Four particles on a line with contact forces, of masses 1, 3, 1 and ∞

In the 1D continuum (ħ = 1), four particles with masses 1, 3, 1 and ∞ have
H = p₁²/2 + p₂²/6 + p₃²/2 − δ(x₁₃) − 2δ(x₁₄) + δ(x₂₃) − 6δ(x₂₄) − 3δ(x₃₄).
E is the bottom of the spectrum, with particle 4 fixed, with no exchange symmetry imposed. Here xᵢⱼ = xᵢ − xⱼ.

Final and intermediate bounds are rounded outwards (lower ones down, upper ones up). Percentage gaps come from the printed bounds.

1. Pairs. If the momentum k is conjugate to a separation x, the lowest level of ak² − gδ(x) is −g²/(4a). A sum of such terms is at least the sum of their minima, and repulsions can be dropped. If each particle splits its kinetic energy equally among its attractive pairs, they get a = 1/2, 1/4, 1/6, 1/4, and E ≥ −(1/(1/2) + 4/(1/4) + 36/(1/6) + 9/(1/4))/4 = −67.5.

2. Local energy. The kinks of ψ = exp(−(1/4)(2|x₁₃| + 8|x₁₄| − 3|x₂₃| + 72|x₂₄| + 12|x₃₄|)) cancel every δ. With the particles in a given order, ψ decays along each gap at a rate that sums the coefficients across it. Let Q = Σ (change of rate at a particle)²/(its mass). With rates in units of 1/4, Hψ/ψ = −(1/32)Q. Up to symmetry the orders are
1234: rates 10, 79, 92; Q = 10² + 69²/3 + 13² = 1856
1243: rates 10, 79, 11; Q = 10² + 69²/3 + 11² = 1808
1324: rates 10, 17, 92; Q = 10² + 7² + 75²/3 = 2024
1342: rates 10, 17, 69; Q = 10² + 7² + 69²/3 = 1736
1423: rates 10, 86, 11; Q = 10² + 75²/3 + 11² = 2096
1432: rates 10, 86, 69; Q = 10² + 17² + 69²/3 = 1976
2134: rates 69, 79, 92; Q = 69²/3 + 10² + 13² = 1856
2143: rates 69, 79, 11; Q = 69²/3 + 10² + 11² = 1808
2314: rates 69, 86, 92; Q = 69²/3 + 17² + 6² = 1912
2413: rates 69, 17, 11; Q = 69²/3 + 6² + 11² = 1744
3124: rates 11, 17, 92; Q = 11² + 6² + 75²/3 = 2032
3214: rates 11, 86, 92; Q = 11² + 75²/3 + 6² = 2032
By Barta's inequality the worst order, 1423, gives E ≥ −(1/32)·2096 = −65.5.

3. The same ψ as a trial state. An order's weight is its relative multiplicity (1 unless marked) over the product of its rates:
Σ weights = 1/72680 + 1/8690 + 1/15640 + 1/11730 + 1/9460 + 1/59340 + 1/501492 + 1/59961 + 1/545928 + 1/12903 + 1/17204 + 1/87032 ≤ 0.00056821,
Σ weights·Q = 1856/72680 + 1808/8690 + 2024/15640 + 1736/11730 + 2096/9460 + 1976/59340 + 1856/501492 + 1808/59961 + 1912/545928 + 1744/12903 + 2032/17204 + 2032/87032 ≥ 1.0798,
so E ≤ −(1/32)·1.0798/0.00056821 ≤ −59.38.

Result: −65.5 ≤ E ≤ −59.38. Relative to the trial state's total binding, 59.38, the gaps are 13.7% (equal shares) and 10.3% (local energy). Orders equivalent to 1423 hold 18.6% of ψ², and those equivalent to 1243, with the largest weight, hold 20.3%.

The same argument bounds each pair of fragments. Their largest Q (0 for one without attraction) add up to one of these values, each shown for one split:
234 and 1: 9² + 75²/3 = 1956
134 and 2: 10² + 14² = 296
124 and 3: 8² + 72²/3 = 1792
123 and 4: 2² + 5² + 3²/3 = 32
34 and 12: 12² = 144
24 and 13: 72²/3 + 2² + 2² = 1736
23 and 14: 8² = 64
So the break-up threshold is at least −(1/32)·1956 ≥ −61.13, which is too low for −59.38 to prove binding.

Second case. Four particles with masses 1, 3, 1 and ∞ have
H = p₁²/2 + p₂²/6 + p₃²/2 − 3δ(x₁₂) − 6δ(x₁₃) − 6δ(x₁₄) − 4δ(x₂₃) − δ(x₂₄) + δ(x₃₄).

1. Pairs. If each particle splits its kinetic energy equally among its attractive pairs, they get a = 2/9, 5/12, 1/6, 11/36, 1/18, and E ≥ −(9/(2/9) + 36/(5/12) + 36/(1/6) + 16/(11/36) + 1/(1/18))/4 = −45459/440 ≥ −103.32.

2. Local energy. The kinks of ψ = exp(−(1/4)(9|x₁₂| + 12|x₁₃| + 24|x₁₄| + 12|x₂₃| + 12|x₂₄| − 4|x₃₄|)) cancel every δ. With rates in units of 1/4, Hψ/ψ = −(1/32)Q. Up to symmetry the orders are
1234: rates 45, 60, 32; Q = 45² + 15²/3 + 28² = 2884
1243: rates 45, 60, 20; Q = 45² + 15²/3 + 20² = 2500
1324: rates 45, 41, 32; Q = 45² + 4² + 9²/3 = 2068
1342: rates 45, 41, 33; Q = 45² + 4² + 33²/3 = 2404
1423: rates 45, 29, 20; Q = 45² + 9²/3 + 20² = 2452
1432: rates 45, 29, 33; Q = 45² + 4² + 33²/3 = 2404
2134: rates 33, 60, 32; Q = 33²/3 + 27² + 28² = 1876
2143: rates 33, 60, 20; Q = 33²/3 + 27² + 20² = 1492
2314: rates 33, 29, 32; Q = 33²/3 + 4² + 3² = 388
2413: rates 33, 41, 20; Q = 33²/3 + 21² + 20² = 1204
3124: rates 20, 41, 32; Q = 20² + 21² + 9²/3 = 868
3214: rates 20, 29, 32; Q = 20² + 9²/3 + 3² = 436
By Barta's inequality the worst order, 1234, gives E ≥ −(1/32)·2884 = −721/8 ≥ −90.13.

3. The same ψ as a trial state.
Σ weights = 1/86400 + 1/54000 + 1/59040 + 1/60885 + 1/26100 + 1/43065 + 1/63360 + 1/39600 + 1/30624 + 1/27060 + 1/26240 + 1/18560 ≤ 0.00032763,
Σ weights·Q = 2884/86400 + 2500/54000 + 2068/59040 + 2404/60885 + 2452/26100 + 2404/43065 + 1876/63360 + 1492/39600 + 388/30624 + 1204/27060 + 868/26240 + 436/18560 ≥ 0.48497,
so E ≤ −(1/32)·0.48497/0.00032763 ≤ −46.25.

Result: −90.13 ≤ E ≤ −46.25. Relative to the trial state's total binding, 46.25, the gaps are 123% (equal shares) and 94.9% (local energy). Orders equivalent to 1234 hold 3.5% of ψ², and those equivalent to 3214, with the largest weight, hold 16.4%.

The same argument bounds each pair of fragments. Their largest Q (0 for one without attraction) add up to one of these values, each shown for one split:
234 and 1: 24²/3 + 16² = 448
134 and 2: 36² + 16² = 1552
124 and 3: 33² + 21²/3 = 1236
123 and 4: 21² + 3²/3 + 24² = 1020
34 and 12: 9² + 9²/3 = 108
24 and 13: 12²/3 + 12² + 12² = 336
23 and 14: 12²/3 + 12² + 24² = 768
So the break-up threshold is at least −(1/32)·1552 = −48.5, which is too low for −46.25 to prove binding.

Third case. Four particles with masses 1, 1, 3 and ∞ have
H = p₁²/2 + p₂²/2 + p₃²/6 − δ(x₁₂) − 6δ(x₂₃) − 6δ(x₃₄).

1. Pairs. If each particle splits its kinetic energy equally among its attractive pairs, they get a = 3/4, 1/3, 1/12, and E ≥ −(1/(3/4) + 36/(1/3) + 36/(1/12))/4 = −406/3 ≥ −135.34.

2. Local energy. The kinks of ψ = exp(−(1/2)(|x₁₂| + 9|x₂₃| + 36|x₃₄|)) cancel every δ. With rates in units of 1/2, Hψ/ψ = −(1/8)Q. Up to symmetry the orders are
1234: rates 1, 9, 36; Q = 1² + 8² + 27²/3 = 308
1243: rates 1, 9, 45; Q = 1² + 8² + 45²/3 = 740
1324: rates 1, 46, 36; Q = 1² + 45²/3 + 10² = 776
1342: rates 1, 46, 10; Q = 1² + 45²/3 + 10² = 776
1423: rates 1, 37, 45; Q = 1² + 8² + 45²/3 = 740
1432: rates 1, 37, 10; Q = 1² + 27²/3 + 10² = 344
2134: rates 10, 9, 36; Q = 10² + 1² + 27²/3 = 344
2143: rates 10, 9, 45; Q = 10² + 1² + 45²/3 = 776
2314: rates 10, 37, 36; Q = 10² + 27²/3 + 1² = 344
2413: rates 10, 46, 45; Q = 10² + 1² + 45²/3 = 776
3124: rates 45, 46, 36; Q = 45²/3 + 1² + 10² = 776
3214: rates 45, 37, 36; Q = 45²/3 + 8² + 1² = 740
By Barta's inequality a worst order, 1324, gives E ≥ −(1/8)·776 = −97.

3. The same ψ as a trial state.
Σ weights = 1/324 + 1/405 + 1/1656 + 1/460 + 1/1665 + 1/370 + 1/3240 + 1/4050 + 1/13320 + 1/20700 + 1/74520 + 1/59940 = 1/81 ≤ 0.012346,
Σ weights·Q = 308/324 + 740/405 + 776/1656 + 776/460 + 740/1665 + 344/370 + 344/3240 + 776/4050 + 344/13320 + 776/20700 + 776/74520 + 740/59940 = 542/81 ≥ 6.6913,
so E ≤ −(1/8)·6.6913/0.012346 ≤ −67.74.

Result: −97 ≤ E ≤ −67.74. Relative to the trial state's total binding, 67.74, the gaps are 99.8% (equal shares) and 43.2% (local energy). Orders equivalent to 1324 hold 4.9% of ψ², and those equivalent to 1234, with the largest weight, hold 25.0%.

The same argument bounds each pair of fragments. Their largest Q add up to one of these values, each shown for one split:
234 and 1: 9² + 45²/3 = 756
134 and 2: 36²/3 = 432
124 and 3: 1² + 1² = 2
123 and 4: 1² + 9²/3 + 10² = 128
34 and 12: 36²/3 + 1² + 1² = 434
24 and 13: 0
23 and 14: 9² + 9²/3 = 108
So the break-up threshold is at least −(1/8)·756 = −94.5, which is too low for −67.74 to prove binding.